The best order of 4 unequal screened charges in a linear harmonic trap

4 classical particles move on the x axis: 2 of kind A (charge q = 1, trap energy 0.5x²), 1 of kind B (charge q = 1, trap energy x²) and 1 of kind C (charge q = 4, trap energy 1.5x²). A pair at distance r adds qq′ exp(−r)/r. Find the order in the ground state, and enclose its energy E₀.

Bounds, including the cost of other orders, are rounded outwards (lower ones down, upper ones up), and the closest rival's energy down and its slack up. Percentages come from the printed bounds.

Clusters first. Write each trap energy as kx²/2. The k total 7, so Lagrange's identity bounds the trap energy below by Σ_pairs kk′r²/14, and each pair can be minimized alone.
pair | number | energy | best r | minimum
AA | 1 | (1/14)r² + exp(−r)/r | 1.557 | 0.3085
AB | 2 | (1/7)r² + exp(−r)/r | 1.3 | 0.4511
AC | 2 | (3/14)r² + 4 exp(−r)/r | 1.673 | 1.0485
BC | 1 | (3/7)r² + 4 exp(−r)/r | 1.402 | 1.5446
So E₀ ≥ 4.85. The sum of a triple's three such pair energies has the minimum (certified as below) ABA 1.3468 (×1), ACA 2.8125 (×1), ABC 3.3598 (×2). Each pair lies in 2 triples, and dividing the total by 2 gives E₀ ≥ 5.43.

In a fixed order each pair energy is convex in x′ − x, so it lies above its tangent at trial positions, a constant force qq′ e⁻ʳ(1 + r)/r². The particles then decouple. With G the net force on one from the others, minimizing kx²/2 − Gx gives E ≥ E_trial − Σ (kx − G)²/(2k) for that whole order. Take AABC at −1.67, −0.88, −0.16, 0.96. For each later particle, a row gives the distance, the pair energy and the force on that particle.
A₁ | 0.79, 0.5745, 1.302 | 1.51, 0.1463, 0.243 | 2.63, 0.1096, 0.151
A₂ | 0.72, 0.676, 1.615 | 1.84, 0.3453, 0.533
B₃ | 1.12, 1.1653, 2.206
particle | G | kx | slack
A₁ | −1.696 | −1.67 | 0.00034
A₂ | −0.846 | −0.88 | 0.00058
B₃ | −0.348 | −0.32 | 0.00020
C₄ | 2.89 | 2.88 | 1.7×10⁻⁵
The rows' pair energies sum to 0.8304 + 1.0213 + 1.1653, and the trap adds 3.1897. The minimum for AABC is therefore in [6.2055, 6.2067].

trial for AABC | lower | upper | gap/E₀
equal spacing 0.9 from −1.75, matched to the equilibrium | 3.8 | 6.6 | 45%
equilibrium rounded to 0.1 | 6.10 | 6.23 | 2.1%
equilibrium rounded to 0.01 | 6.2055 | 6.2067 | 0.019%
equilibrium rounded to 0.001 | 6.206534 | 6.206550 | 0.00026%
Measured from the final upper bound, the cluster bounds leave 22% and 13%.

The closest rival, ABCA, taken at −1.54, −0.68, 0.41, 1.67, has the unbalanced forces 0.0178, 0.0006, −0.0379, 0.0195, so it can't go below its energy less its slack, 6.2661 − 0.0006 = 6.2655. Certifying all 6 orders (up to reflection) at their equilibria, in interval arithmetic, took under 0.01 s.
rank | order | spacings | E, at least
1 | AABC | 0.80, 0.72, 1.12 | 6.206547
2 | ABCA | 0.86, 1.09, 1.26 | 6.2660
3 | ABAC | 0.83, 0.66, 1.10 | 6.520
4 | AACB | 0.79, 1.12, 1.10 | 6.937
5 | ACAB | 1.25, 1.08, 0.67 | 7.028
6 | BAAC | 0.65, 0.65, 1.08 | 7.28
The first equilibrium's energy is at most 6.206548. So 6.206547 ≤ E₀ ≤ 6.206548, and the ground state is AABC. Any inequivalent order costs at least 0.059 more, about 0.95% of E₀.